Critical couplings of the well e^(−√r), from Birman–Schwinger traces

In the continuum in three dimensions, H = −∇² − g v(r) (ħ = 1, mass ½), with v(r) = e^(−√r). Bound states with ℓ = 3 appear at couplings g₁ < g₂ < …. Bound the first two from the sums Tₙ = Σⱼ gⱼ⁻ⁿ, then repeat for ℓ = 4 and for ℓ = 5.

Bounds are rounded outwards (lower ones down, upper ones up). Percentages come from the printed numbers.

At zero energy the radial function is r³f, with f″ + 8f′/r = −g v f and f(0) = 1. It decays when the Jost function D(g) = f(∞) vanishes. Expanding f = Σ(−g)ⁿfₙ gives f₀ = 1 and fₙ₊₁(r) = ∫₀^r s v(s) [1 − (s/r)⁷] fₙ(s) ds/7, and these nested integrals were enclosed with piecewise Taylor polynomials in 0.5 s. With D = Σ(−g)ⁿdₙ:

d₁ = ∫ r v dr/7 = 12/7 ≈ 1.714286
d₂ ≈ 1.355727, d₃ ≈ 0.6621037, d₄ ≈ 0.2255010, d₅ ≈ 0.05733681, d₆ ≈ 0.01137578

Decimals are shown rounded, and later steps use unrounded values. D is the determinant Π(1 − g/gⱼ) of a positive kernel, so T₁ = d₁, T₂ = d₁T₁ − 2d₂, and so on by Newton's identities:

T₂ ≈ 2.9387755 − 2.7114530 ≈ 0.2273225
T₃ ≈ 0.389695704 − 2.324102585 + 1.986310970 ≈ 0.05190409
T₄ ≈ 0.088978438 − 0.308187131 + 1.135034840 − 0.902004084 ≈ 0.01382206
T₅ ≈ 0.003949137, T₆ ≈ 0.001172421

Positivity means Tₙ^(−1/n) < g₁ < Tₙ₋₁/Tₙ. By Bonferroni's inequalities, the first zero of D cut off at order n is a lower bound for odd n and an upper one for even n. A validated node count gives 3.1513 < g₁ < 3.1514, and brackets give each printed bound's relative error, from the middle of that interval.

n | Tₙ^(−1/n) | Tₙ₋₁/Tₙ | zero at order n
1 | 0.58 (82%) | none | 0.58 (82%)
2 | 2.09 (34%) | 7.55 (140%) | none
3 | 2.68 (15%) | 4.38 (39%) | 0.97 (69%)
4 | 2.91 (7.7%) | 3.76 (19%) | none
5 | 3.02 (4.2%) | 3.51 (11%) | 1.39 (56%)
6 | 3.079 (2.3%) | 3.37 (6.9%) | none

Four traces also define a 2×2 Ritz problem, (T₁ − gT₂)(T₃ − gT₄) = (T₂ − gT₃)², or g² − 26.55171g + 83.25962 = 0. Its roots G₁ ≈ 3.63279 and G₂ ≈ 22.919 give g₁ ≤ 3.64, 1.2 times closer than T₃/T₄, and g₂ ≤ 23.0. Taking G₂⁻⁴ ≈ 3.62×10⁻⁶ out of T₄ raises that trace's bound from 2.91646 to g₁ ≥ 2.91665, which removes 0.081% of its error. Taking G₁⁻⁴ ≈ 0.0057417 out of T₄ gives g₂ ≥ 3.33, which is 25% below the node count's g₂ ≈ 4.4673.

For ℓ = 4, the kernel is [1 − (s/r)⁹]/9:
d₁ = ∫ r v dr/9 = 4/3 ≈ 1.333333
d₂ ≈ 0.8352035, d₃ ≈ 0.3284681, d₄ ≈ 0.09144662
T₂ ≈ 1.7777778 − 1.6704070 ≈ 0.1073708
T₃ ≈ 0.14316106 − 1.11360466 + 0.98540432 ≈ 0.01496072
T₄ ≈ 0.019947624 − 0.089676460 + 0.437957476 − 0.365786470 ≈ 0.002442170
Then g² − 42.97171g + 219.2791 = 0, so 4.49 ≤ g₁ ≤ 5.92 and, from T₄, 4.97 ≤ g₂ ≤ 37.1.

For ℓ = 5, the kernel is [1 − (s/r)¹¹]/11:
d₁ = ∫ r v dr/11 = 12/11 ≈ 1.090909
d₂ ≈ 0.5655789, d₃ ≈ 0.1860783, d₄ ≈ 0.04377088
T₂ ≈ 1.19008264 − 1.13115788 ≈ 0.05892476
T₃ ≈ 0.064281556 − 0.616995210 + 0.558234889 ≈ 0.005521235
T₄ ≈ 0.0060231649 − 0.0333266032 + 0.2029945049 − 0.1750835176 ≈ 0.0006075490
Then g² − 63.48113g + 479.9110 = 0, so 6.36 ≤ g₁ ≤ 8.78 and, from T₄, 6.90 ≤ g₂ ≤ 54.8.

In these two cases node counts give g₁ ≈ 5.0087 and 7.2925, and g₂ ≈ 6.6258 and 9.2109, so g₂/g₁ goes from 1.42 to 1.32 and 1.26. Bargmann's 1/T₁ now falls short of g₁ by 85% and 87%, and T₂^(−1/2) by 39% and 44%. These intervals don't order the second ℓ = 3 level and the first ℓ = 5 level, which the node count puts at g ≈ 4.4673 and 7.2925.